Which solvable potential comes closest to an attractive power law?

In the continuum in three dimensions, H = −∇² + V(r) (ħ = 1, mass ½), with V(r) = −1/√r. With n radial nodes, bound the levels (n = 0, ℓ = 3), (n = 1, ℓ = 2), (n = 0, ℓ = 4) and (n = 2, ℓ = 3) by pointwise comparison with solvable potentials. Errors, in brackets, are relative to the binding energy.

Bounds are rounded outwards (lower ones down, upper ones up); bounds on U − W may have an extra margin. Errors and the gap come from the printed numbers.

Let U be V plus the centrifugal term. If U − W ≥ c everywhere, min–max puts each level above c plus W's level, and U − W ≤ c puts it below. Each c is proved in interval arithmetic, for rounded parameters. Only some of the forms tried are listed. On each side the last is the best, leaving aside any that barely improves on a simpler one. Errors are measured from the middle of the node count's interval.

For n = 0, ℓ = 3, U = −1/√r + 12/r², and a validated node count gives −0.184006 < E < −0.184005.
- The Coulomb form, W = s(s − 1)/r² − b/r, has the level −b²/(2n + 2s)². With s = 4 and b = 2: W = 12/r² − 2/r and U − W ≥ −0.12501, tightest at r ≈ 16. Adding −(2/8)² ≈ −0.06250 gives E ≥ −0.1876 (2.0%).
- The Pöschl–Teller form, W = α²s(s − 1)/sinh²(αr) − α²b(b + 1) sech²(αr), has the level −α²(b − s − 2n)² if b > s + 2n. With α = 0.053, s = 3.08 and b = 6.35: W = 0.0179955776/sinh²(0.053r) − 0.1311030525 sech²(0.053r) and U − W ≥ −0.154687, tightest at r ≈ 11 and 22. Adding −(0.053·3.27)² ≈ −0.030036 gives E ≥ −0.18473 (0.39%).
- From below, the search found no gain from moving s away from 4 in the Coulomb form.
- Pöschl–Teller, with α = 0.029, s = 4 and b = 18.5: W = 0.010092/sinh²(0.029r) − 0.30339075 sech²(0.029r) and U − W ≤ 0.0012, tightest at r ≈ 18. Adding −(0.029·14.5)² ≈ −0.17682 gives E ≤ −0.1756 (4.6%).
- Kratzer, with s = 7.13 and b = 5.98: W = 43.7069/r² − 5.98/r and U − W ≤ 0, tightest at r ≈ 16. Adding −(5.98/14.26)² ≈ −0.17586 gives E ≤ −0.1758 (4.5%).
- The trigonometric Rosen–Morse form, W = s(s − 1)α²/sin²(αr) − bα cot(αr), has the level −b²/(2n + 2s)² + α²(n + s)² inside a wall at π/α. With α = 0.031, s = 4.54 and b = 2.3: W = 0.0154448076/sin²(0.031r) − 0.0713 cot(0.031r) and U − W ≤ −0.139467, tightest at r ≈ 22. Adding 0.14074² − (2.3/9.08)² ≈ −0.044355 gives E ≤ −0.18382 (0.10%).
The gap is 0.49%. This is how far the two best curves lie from U:
r | 8.5 | 12 | 17 | 23 | 30
probability inside r | 2% | 13% | 47% | 83% | 98%
Pöschl–Teller, below | 0.00259 | 0.00007 | 0.00039 | 0.00005 | 0.00229
trigonometric Rosen–Morse, above | 0.00081 | 0.00003 | 0.00007 | 0.00001 | 0.00063

For n = 1, ℓ = 2, U = −1/√r + 6/r², and a validated node count gives −0.176818 < E < −0.176817.
- Coulomb, with s = 3 and b = 2: W = 6/r² − 2/r and U − W ≥ −0.1251, tightest at r ≈ 16. Adding −(2/8)² ≈ −0.0625 gives E ≥ −0.188 (6.3%).
- Pöschl–Teller, with α = 0.059, s = 2.18 and b = 6.53: W = 0.0089545244/sinh²(0.059r) − 0.1711639029 sech²(0.059r) and U − W ≥ −0.16016, tightest at r ≈ 6.9 and 24. Adding −(0.059·2.35)² ≈ −0.01922 gives E ≥ −0.1794 (1.5%).
- Kratzer, with s = 6.6 and b = 5.93: W = 36.96/r² − 5.93/r and U − W ≤ 0, tightest at r ≈ 16 and ∞. Adding −(5.93/15.2)² ≈ −0.1522 gives E ≤ −0.152 (14%).
- Pöschl–Teller, with α = 0.023, s = 3 and b = 22.2: W = 0.003174/sinh²(0.023r) − 0.27245616 sech²(0.023r) and U − W ≤ 0.001, tightest at r ≈ 23. Adding −(0.023·17.2)² ≈ −0.1565 gives E ≤ −0.155 (12%).
- Trigonometric Rosen–Morse, with α = 0.035, s = 3.51 and b = 2.08: W = 0.0107923725/sin²(0.035r) − 0.0728 cot(0.035r) and U − W ≤ −0.147778, tightest at r ≈ 7.1. Adding 0.15785² − (2.08/9.02)² ≈ −0.028259 gives E ≤ −0.17603 (0.45%).

For n = 0, ℓ = 4, U = −1/√r + 20/r², and a validated node count gives −0.1591706 < E < −0.1591705.
- Coulomb, with s = 5 and b = 2.32: W = 20/r² − 2.32/r and U − W ≥ −0.10776, tightest at r ≈ 22. Adding −(2.32/10)² ≈ −0.05382 gives E ≥ −0.1616 (1.5%).
- Pöschl–Teller, with α = 0.04, s = 3.88 and b = 7.85: W = 0.01787904/sinh²(0.04r) − 0.111156 sech²(0.04r) and U − W ≥ −0.134345, tightest at r ≈ 16 and 28. Adding −(0.04·3.97)² ≈ −0.025217 gives E ≥ −0.15957 (0.25%).
- Pöschl–Teller, with α = 0.022, s = 5 and b = 22.8: W = 0.00968/sinh²(0.022r) − 0.26263776 sech²(0.022r) and U − W ≤ 0.00009, tightest at r ≈ 24. Adding −(0.022·17.8)² ≈ −0.15335 gives E ≤ −0.1532 (3.8%).
- Kratzer, with s = 8.88 and b = 6.96: W = 69.9744/r² − 6.96/r and U − W ≤ 0.00005, tightest at r ≈ 22. Adding −(6.96/17.76)² ≈ −0.15358 gives E ≤ −0.1535 (3.6%).
- Trigonometric Rosen–Morse, with α = 0.023, s = 5.67 and b = 2.68: W = 0.0140073381/sin²(0.023r) − 0.06164 cot(0.023r) and U − W ≤ −0.1202282, tightest at r ≈ 16 and 28. Adding 0.13041² − (2.68/11.34)² ≈ −0.0388458 gives E ≤ −0.159074 (0.061%).

For n = 2, ℓ = 3, U = −1/√r + 12/r², and a validated node count gives −0.133989 < E < −0.133988.
- Coulomb, with s = 4 and b = 2.62: W = 12/r² − 2.62/r and U − W ≥ −0.09542, tightest at r ≈ 28. Adding −(2.62/12)² ≈ −0.04767 gives E ≥ −0.1431 (6.8%).
- Pöschl–Teller, with α = 0.035, s = 2.79 and b = 10.1: W = 0.0061177725/sinh²(0.035r) − 0.13733475 sech²(0.035r) and U − W ≥ −0.12281, tightest at r ≈ 11 and 43. Adding −(0.035·3.31)² ≈ −0.01342 gives E ≥ −0.1363 (1.7%).
- The oscillator form, W = s(s − 1)/r² + b²r², has the level b(4n + 2s + 1). With s = 4 and b = 0.00452: W = 12/r² + 0.0000204304r² and U − W ≤ −0.1902, tightest at r ≈ 43. Adding 0.00452·17 ≈ 0.0768 gives E ≤ −0.113 (16%).
- Pöschl–Teller, with α = 0.013, s = 4 and b = 34.3: W = 0.002028/sinh²(0.013r) − 0.20462351 sech²(0.013r) and U − W ≤ 0.0005, tightest at r ≈ 40. Adding −(0.013·26.3)² ≈ −0.1169 gives E ≤ −0.116 (13%).
- Trigonometric Rosen–Morse, with α = 0.021, s = 4.74 and b = 2.65: W = 0.0078178716/sin²(0.021r) − 0.05565 cot(0.021r) and U − W ≤ −0.114798, tightest at r ≈ 43. Adding 0.14154² − (2.65/13.48)² ≈ −0.018613 gives E ≤ −0.13341 (0.43%).

By these comparisons, the step from (n = 0, ℓ = 3) up to (n = 1, ℓ = 2) is between 0.0044 and 0.0087, which proves their order.